The Ising ferromagnet in a field on a three-dimensional net with coordination 4 and 5, from its Lee–Yang zeros

The infinite net has sites A, B and C in each cell (r₁,r₂,r₃). The bonds are A–B, A–B(0,−1,0), A–C(1,0,0), A–C(0,0,−1), A–C(1,−1,−1), B–C, B–C(0,1,0) and their translates, where a bare letter means cell 0. Relative to all spins up, each bond of unlike spins has weight u = e^(−2βJ) = 3/5, and each down spin z = e^(−2βh) = 1/2. Bound p = lim (ln Z)/N per site.

Bounds, including that on the zeros' angle, are rounded outwards (lower ones down, upper ones up). Gaps come from the printed numbers.

By Lee and Yang all zeros lie at z = e^(iθ), so p is the mean of g(x) = ½ ln(1/4 + (1/2)x) over x = 2 − 2cos θ in [0, 4], and g's derivatives alternate in sign. The cluster expansion p = Σ bₖzᵏ gives cₖ = ⟨cos kθ⟩ = −k bₖ, and then ⟨x⟩ = 2 − 2c₁, ⟨x²⟩ = 6 − 8c₁ + 2c₂, and so on.

A cell has one site of coordination 4 and two sites of coordination 5, seven bonds, no triangles and one four-ring. Expanding the density of down spins on Weitz's tree of self-avoiding walks gives, per cell of three sites:
3b₁ = u⁴ + 2u⁵, so c₁ = −297/3125
3b₂ = 4u⁷ + (5/2)u⁸ − 4u⁹ − 4u¹⁰, so c₂ ≈ −0.05965
3b₃ = 2u⁹ + 18u¹⁰ − 2u¹¹ − (119/3)u¹² − 12u¹³ + 22u¹⁴ + (38/3)u¹⁵, so c₃ ≈ −0.04292
3b₄ = u¹⁰ + 26u¹² + 72u¹³ − 100u¹⁴ − 264u¹⁵ + (329/4)u¹⁶ + 320u¹⁷ + 39u¹⁸ − 128u¹⁹ − 49u²⁰, so c₄ ≈ −0.03457
3b₅ = 10u¹³ + 16u¹⁴ + 210u¹⁵ + 169u¹⁶ − 1160u¹⁷ − 1230u¹⁸ + 2058u¹⁹ + (13221/5)u²⁰ − 1334u²¹ − 2362u²² + 4u²³ + 763u²⁴ + (1062/5)u²⁵, so c₅ ≈ −0.02788
3b₆ = 16u¹⁵ + 87u¹⁶ + 248u¹⁷ + 1219u¹⁸ − 1184u¹⁹ − 9518u²⁰ − (2936/3)u²¹ + 24665u²² + 11692u²³ − (178285/6)u²⁴ − 21652u²⁵ + 15921u²⁶ + (49424/3)u²⁷ − 1670u²⁸ − 4616u²⁹ − (2971/3)u³⁰, so c₆ ≈ −0.02387
The next cₖ are about −0.0208, −0.0185, −0.0167.

For k = 0, 1, …, the moments mₖ = ⟨xᵏ⟩ begin 1, 6844/3125, then about 6.64103, 22.2213, 77.9219, 280.829. The means of (4 − x)xᵏ begin 5656/3125, then about 2.11929, 4.34283, 10.9633, 30.8587. These means, and the rules and series below, use the unrounded cₖ.

A Gauss, Radau or Lobatto rule replaces the spectrum by a few weighted nodes with the same moments up to order K, fixing none, one or both ends of x's range as nodes. The others are the roots of a polynomial that is orthogonal under the weight which vanishes at those ends. The rule integrates a Hermite interpolant of g, whose remainder has one sign, so rules with a node at 0 give lower bounds and the others upper bounds.
K = 1: Lobatto gives 0.4525 g(0) + 0.5475 g(4) ≈ −0.314 + 0.222, so p ≥ −0.092.
   Gauss gives g(2.190), so p ≤ 0.149.
K = 2: Radau gives 0.2778 g(0) + 0.7222 g(3.032) ≈ −0.193 + 0.205, so p ≥ 0.012.
   Radau gives 0.6398 g(1.171) + 0.36024 g(4) ≈ −0.0575 + 0.1461, so p ≤ 0.089.
K = 3: Lobatto gives 0.19393 g(0) + 0.53014 g(2.049) + 0.27593 g(4) ≈ −0.1344 + 0.0643 + 0.1119, so p ≥ 0.041.
   Gauss, from the roots of x² − 4.16187x + 2.47380, gives 0.4599 g(0.7184) + 0.5401 g(3.443) ≈ −0.1140 + 0.1833, so p ≤ 0.070.
K = 4: Radau, from the roots of x² − 5.059x + 5.193, gives 0.14544 g(0) + 0.41423 g(1.432) + 0.44033 g(3.627) ≈ −0.101 − 0.007 + 0.159, so p ≥ 0.051.
   Radau, from the roots of x² − 3.1581x + 1.2985, gives 0.3537 g(0.4859) + 0.42709 g(2.6722) + 0.2192 g(4) ≈ −0.125 + 0.099 + 0.089, so p ≤ 0.063.

Gaps are relative to the last row's midpoint, p ≈ 0.0576.
K | p ≥ | p ≤ | gap/p
5 | 0.0550 | 0.0596 | 8.0%
6 | 0.0565 | 0.0585 | 3.5%
7 | 0.05712 | 0.05795 | 1.4%
8 | 0.05738 | 0.05775 | 0.64%
9 | 0.05749 | 0.05766 | 0.30%
These rules and 9 exact moments took 2 s. Up to K = 1 the lower rules don't beat the trivial p ≥ 0. The cluster expansion begins with about 0.04752 + 0.007456 + 0.001788 + 0.0005401 ≈ 0.05730. Over a range of z, until the bounds grow wide, K = 8 gives:
z | p ≥ | p ≤
1/10 | 0.009817 | 0.009818
1/4 | 0.025887 | 0.025889
1/2 | 0.05738 | 0.05775
3/4 | 0.092 | 0.105

The magnetization is M = ⟨(3/4)/(1/4 + (1/2)x)⟩. That function's derivatives have the opposite signs, so the K = 9 rules swap sides and give 0.8555 ≤ M ≤ 0.8588. The lowest node of the upper rule for p, x = 0.1412, proves that zeros come within 0.379 radians of z = 1.